Two proposed lower bounds for masses 1, 1 and 4 and charges −1, −1/2 and 5

In the 3D continuum (ħ = 1), three particles with masses 1, 1 and 4 and charges −1, −1/2 and 5 have
H = p₁²/2 + p₂²/2 + p₃²/8 + 1/(2r₁₂) − 5/r₁₃ − 5/(2r₂₃).
E is the bottom of the spectrum at zero total momentum, with no exchange symmetry imposed.
Test these claims.
(a) p₃² = (p₁ + p₂)² ≤ 2p₁² + 2p₂² decouples the particles, with masses 2/3 and 2/3. Dropping the repulsion, E ≥ −(2/3)·5²/2 − (2/3)·(5/2)²/2.
(b) With reduced masses the bare state is exp(−4r₁₃ − 2r₂₃), where ⟨r₁₂⟩ = 185/216. Bazley's projection gives E ≥ −25/2 + min((1/2)/(185/216), 15/8).

Final and intermediate bounds are rounded outwards (lower ones down, upper ones up) unless marked otherwise, with their coefficients rounded in the safe direction and the masses around a fixed centre up. The gap comes from the printed bounds.

1. A trial state. Any state's mean energy bounds E from above. Put r₁₂ = x + y, r₁₃ = x + z, r₂₃ = y + z, with volume r₁₂r₁₃r₂₃ dx dy dz. For the weight exp(−αx − βy − γz), let Π = αβγ. In units of 1/Π³, the overlap (the integral of 1) is 2(α + β + γ)(αβ + αγ + βγ) − 4Π, and the integral of 1/r₁₂ is 2α²β² + (α + β + γ)Π. By parts, ψ = e^(−F) has ⟨p²⟩ = ⟨∇²F⟩/2. Take ψ = exp(−r₁₂/2 − 13r₁₃/2 − 5r₂₃/2).
ψ² has (α, β, γ) = (14, 6, 18), Π = 1512 and overlap 2·38·444 − 4·1512 = 27696. 1/r₁₂ gives 2·84² + 57456 = 71568, 1/r₁₃ gives 2·252² + 57456 = 184464 and 1/r₂₃ gives 2·108² + 57456 = 80784.
Then p₁² gives (1/2)·71568 + (13/2)·184464 = 1234800, p₂² gives (1/2)·71568 + (5/2)·80784 = 237744 and p₃² gives (13/2)·184464 + (5/2)·80784 = 1400976. The kinetic energy is (1/2)·1234800 + (1/2)·237744 + (1/8)·1400976 = 911394 and the net attraction is −(1/2)·71568 + 5·184464 + (5/2)·80784 = 1088496.
Multiplying the exponents by λ gives ⟨H⟩ ≤ 32.9071λ² − 39.3015λ. At λ ≈ 0.5972, E ≤ −39.3015²/(4·32.9071) ≤ −11.734.

2. A bound that holds. Since p₃² = (p₁ + p₂)² = 0.4p₁² − 2p₂²/3 + (5/3)(0.6p₁ + p₂)², the kinetic energy is at least that of masses 0.910 and 1.2 around a fixed centre. Without 1/(2r₁₂) the ground state is exp(−4.55r₁₃ − 3r₂₃), at −91/8 − 15/4 = −121/8, and the next level is 45/16 higher. The bare ground state has ⟨r₁₂⟩ = 3/9.1 + 3/6 − (3·4.55² + 7·4.55·3 + 3·3²)/(2·7.55³) ≤ 0.6152, so by Cauchy–Schwarz 1/(2r₁₂) is at least (1/2)/0.6152 times its projector. That lifts this one state and leaves the next level where it is.
E ≥ −121/8 + min((1/2)/0.6152, 45/16) ≥ −14.313.

3. The claims.
(a) comes to −10.417 (rounded down), and is false: the trial state lies at least 1.317 below it. That raises the kinetic energy, where a lower bound has to lower it.
(b) comes to about −11.916, which the bounds here don't decide. The argument fails. That state isn't an eigenfunction without repulsion. The term (1/4)p₁·p₂ takes both signs, and a correlated state can make it negative.

Result: −14.313 ≤ E ≤ −11.734. The gap is 22.0% of the trial state's total binding, 11.734.